The Neumann gap of an octomino

A · B ·
C D E F
G H · ·

With ∂ψ/∂n = 0 on the boundary of these 8 unit squares, the continuum −∇² has λ₁ = 0. Bound λ₂. Does the Payne–Weinberger bound for convex regions survive?

Bounds are rounded outwards (lower ones down, upper ones up). Widths and ratios come from the printed bounds.

Let m be the mean of ψ on a square. Over adjacent pairs, Σ(m − m′)² ≤ ∫|∇ψ|², and the variance within the squares is at most ∫|∇ψ|²/π². Adding the variances between and within them gives 1/λ₂ ≤ 1/a + 1/π², where a is the gap of the squares' graph Laplacian.

Dropping GH leaves a tree. Join every pair of squares by its path. By Cauchy–Schwarz, 8/a is at most the largest total length of the paths through one link.

link | smaller side | sizes | each side's summed distances to it | total length
CD | ACG | 3, 5 | 2, 6 | 3×5 + 5×2 + 3×6 = 43
DE | BEF | 3, 5 | 2, 6 | 3×5 + 5×2 + 3×6 = 43
AC | A | 1, 7 | 0, 12 | 7 + 12 = 19
BE | B | 1, 7 | 0, 12 | 7 + 12 = 19
CG | G | 1, 7 | 0, 12 | 7 + 12 = 19
EF | F | 1, 7 | 0, 12 | 7 + 12 = 19
DH | H | 1, 7 | 0, 10 | 7 + 10 = 17

So a ≥ 8/43 and λ₂ ≥ 0.182. The full Laplacian has the diagonal (1, 1, 3, 3, 3, 1, 2, 2). With 0.307 taken off it, the pivots are 0.693, 0.693, 1.25, 1.89, 0.722, −0.693, 0.803, 0.0078. Only F's is negative, so a > 0.307 and λ₂ ≥ 0.297. From above, try a bilinear ψ with these corner values:

−16 −17  17  16   ·
−15 −11   9  17  22
−12  −8   1  18  22
−11  −9  −7   ·   ·

Summed from A to H, ∫|∇ψ|² = (112 + 228 + 150 + 1420 + 1092 + 124 + 58 + 352)/6 = 1768/3, ∫ψ² = (7882 + 7926 + 4836 + 862 + 5082 + 14104 + 3628 + 1354)/36 = 22837/18 and ∫ψ = 3/2. Without its mean, ψ gives λ₂ ≤ 0.465. On triangles of diameter h, Crouzeix–Raviart elements with Liu's correction, and conforming linear ones, give these lower and upper bounds:

h | edges | lower | upper | width/upper | time
1 | 56 | 0.342 | 0.479 | 29% | 6 ms
1/2 | 208 | 0.378 | 0.432 | 13% | 10 ms
1/4 | 800 | 0.393 | 0.415 | 5.3% | 20 ms
1/8 | 3136 | 0.3996 | 0.4078 | 2.0% | 0.1 s (also bounding λ₃ to λ₆)

The farthest corners are 4 apart across and 2 in height. For a convex region, Payne and Weinberger would give λ₂ ≥ π²/20 = 0.493. Here that is false: it is 1.21 times the upper bound 0.4078, and the bilinear trial state already refutes it.